Exactly solvable pieces for the SU(4) Heisenberg model on the square-kagome lattice with centred octagons, J = (1, 1, 1, 1)

SU(4) spins, each with four colours, sit on the infinite square-kagome lattice with centred octagons. Its 2D cell has seven sites (A, B1, B2, C1 to C4), and C2(0,1) is C2 shifted by (0,1) cells. Each cell's 20 bonds form four symmetry classes:
class 1, J₁ = 1: B1–C1, B1–C2, B1–C3, B1–C4, B2–C1, B2–C2(0,1), B2–C3(1,0), B2–C4(1,1) (making a connected net)
class 2, J₂ = 1: C1–C2(0,1), C1–C3, C2–C4, C3–C4(0,1) (making squares)
class 3, J₃ = 1: A–B1, A–B1(1,0), A–B2, A–B2(0,−1) (spokes, making a connected net)
class 4, J₄ = 1: A–C1, A–C2, A–C3(1,0), A–C4(1,0) (spokes, making four-arm stars)
H = Σ J Pᵢⱼ counts each bond once, and Pᵢⱼ swaps two sites' colours. Bound the ground-state energy per site, e.

Decimal bounds are rounded outwards (lower ones down, upper ones up). Gaps and percentages come from the printed numbers.

Let pₖ be the mean of ⟨P⟩ over class k. The classes have 8/7, 4/7, 4/7 and 4/7 bonds per site, so e = (8/7)p₁ + (4/7)p₂ + (4/7)p₃ + (4/7)p₄. An operator inequality on a small piece, averaged over its symmetry copies, constrains p₁, p₂, p₃ and p₄ in any state. Minimizing e under such constraints gives a lower bound. A piece's sites are numbered as listed. The sum C of all swaps within a set equals Σ (column − row) over the boxes of its Young diagram, which has at most four rows, and subsets' diagrams combine by the Littlewood–Richardson rule. Diagrams are given by row lengths, in the order of the C terms.

Single bonds allow −1 ≤ p₁, p₂, p₃, p₄ ≤ 1, so e ≥ −20/7, with the optimum p = (−1, −1, −1, −1).

Stars.
(a) On the five-arm star {C1, A, B1, B2, C3, C2(0,1)}, P₁₂+P₁₃+P₁₄+P₁₅+P₁₆ = C(1…6) − C(2…6) has minimum −3, at [2,2,1,1] [2,2,1] (C = −5, −2) and [3,1³] [3,1,1] (C = −3, 0), and next −2, for example at [3,2,1] [3,2] (C = 0, 2). Its bonds 1–3, 1–4 (class 1), 1–5, 1–6 (class 2) and 1–2 (class 4) give 2p₁ + 2p₂ + p₄ ≥ −3, which the last optimum's −5 violates.
(b) On the six-arm star {B1, A, C1, C2, C3, C4, A(−1,0)}, P₁₂+P₁₃+P₁₄+P₁₅+P₁₆+P₁₇ = C(1…7) − C(2…7) has minimum −3, at [2³,1] [2³] (C = −6, −3), [3,2,1,1] [3,2,1] (C = −3, 0) and [4,1³] [4,1,1] (C = 0, 3), and next −2. Its bonds 1–3, 1–4, 1–5, 1–6 (class 1) and 1–2, 1–7 (class 3) give 4p₁ + 2p₃ ≥ −3, which the last optimum's −6 violates.
(c) On the eight-arm star {A, B1, B2, C1, C2, B1(1,0), B2(0,−1), C3(1,0), C4(1,0)}, P₁₂+P₁₃+P₁₄+P₁₅+P₁₆+P₁₇+P₁₈+P₁₉ = C(1…9) − C(2…9) has minimum −3, at [3,3,2,1] [3,3,2] (C = −3, 0), [4,2,2,1] [4,2,2] (C = −1, 2), [4,3,1,1] [4,3,1] (C = 1, 4) and others, and next −2. Its bonds 1–2, 1–3, 1–6, 1–7 (class 3) and 1–4, 1–5, 1–8, 1–9 (class 4) give 4p₃ + 4p₄ ≥ −3, which the last optimum's −8 violates.
By (a), (b) and (c), e = (2/7)(2p₁ + 2p₂ + p₄) + (1/7)(4p₁ + 2p₃) + (1/14)(4p₃ + 4p₄) ≥ −6/7 − 3/7 − 3/14 = −3/2, now at p = (−3/4, −3/8, 0, −3/4).

Simplices gain nothing, as p = (−3/4, −3/8, 0, −3/4) still satisfies both inequalities kept for these pieces: 2p₁ + p₂ ≥ −3, from equal weights on the triangle {B1, C1, C3}; and p₁ + p₃ + p₄ ≥ −3, from equal weights on the triangle {A, B2, C1}.

Complete multipartite pieces gain nothing, as p = (−3/4, −3/8, 0, −3/4) still satisfies all 4 inequalities kept for these pieces, which aren't listed here.

Pieces with weighted inner bonds gain nothing, as p = (−3/4, −3/8, 0, −3/4) still satisfies all 102 inequalities kept for these pieces, which aren't listed here.

Trial states give upper bounds.
A group of n sites, antisymmetrized in n colours, has P = −1 inside. Between groups of n and m sites with s colours in common, ⟨P⟩ = s/(nm).
Colour {A, C3(1,0)} with 1,2, {B1, C1} with 3,4, {B2, C4(1,1)} with 3,4, {C2, C1(0,−1)} with 1,3, {C4, B2(−1,−1)} with 2,4, {A(0,1), C2(0,1)} with 1,2 and {B1(0,1), C3(0,1)} with 3,4, and repeat by (1,0) and (0,2). Then p₁ = (4 × (−1) + 6 × 0 + 4 × 1/4 + 2 × 1/2)/16 = −1/8, p₂ = (−1 + 5 × 0 + 2 × 1/4)/8 = −1/16, p₃ = (6 × 0 + 2 × 1/4)/8 = 1/16 and p₄ = (2 × (−1) + 3 × 0 + 3 × 1/4)/8 = −5/32, so e ≤ −13/56 < −0.2321.
Colour {A, B2, C1, C3(1,0)} with 1,2,3,4 and {B1, C2, C4} with 1,2,3, and repeat in every cell. Then p₁ = (4 × (−1) + 4 × 1/4)/8 = −3/8, p₂ = (−1 + 3 × 1/4)/4 = −1/16, p₃ = (−1 + 3 × 1/4)/4 = −1/16 and p₄ = (2 × (−1) + 2 × 1/4)/4 = −3/8, so e ≤ −5/7 < −0.7142.
Random colours have e = 5/7, and the second state gains 10/7 on that.

Each row keeps the pieces above it, except in the last column. Gaps run from the exact fractions above to the −5/7 of the second state, relative to that gain.
pieces added | inequalities kept for these pieces (the strongest for each left side) | e ≥ | gap | e ≥ from these and single bonds
single bonds | 8 | −2.8572 | 150% | −2.8572
stars | 24 | −1.5000 | 55% | −1.5000
simplices | 2 | −1.5000 | 55% | −2.8572
complete multipartite pieces | 4 | −1.5000 | 55% | −2.8572
pieces with weighted inner bonds | 102 | −1.5000 | 55% | −2.8572
Of the inequalities kept in all rows together, 127 aren't printed above, as no bound in the table needs them.

So −1.5000 ≤ e ≤ −0.7142. The second state leaves slack 7/4 in (a), 11/8 in (b) and 5/4 in (c). Multiplied by 2/7, 1/7 and 1/14, that is 64%, 25% and 11% of the gap of 11/14. With e ≤ −5/7, single bonds and the lettered inequalities force p₁ ≤ 0.250.

Varying J₂ alone also uses:
  4p₄ ≥ −3, from equal weights on the four-arm star {A, C1, C2, C3(1,0), C4(1,0)}
The bound is then a broken line:
J₂ | optimal p | e ≥
0 to 1 | (−3/4, −3/8, 0, −3/4) | −9/7 − (3/14)J₂
1 to 2 | (−7/16, −1, −5/8, −1/8) | −13/14 − (4/7)J₂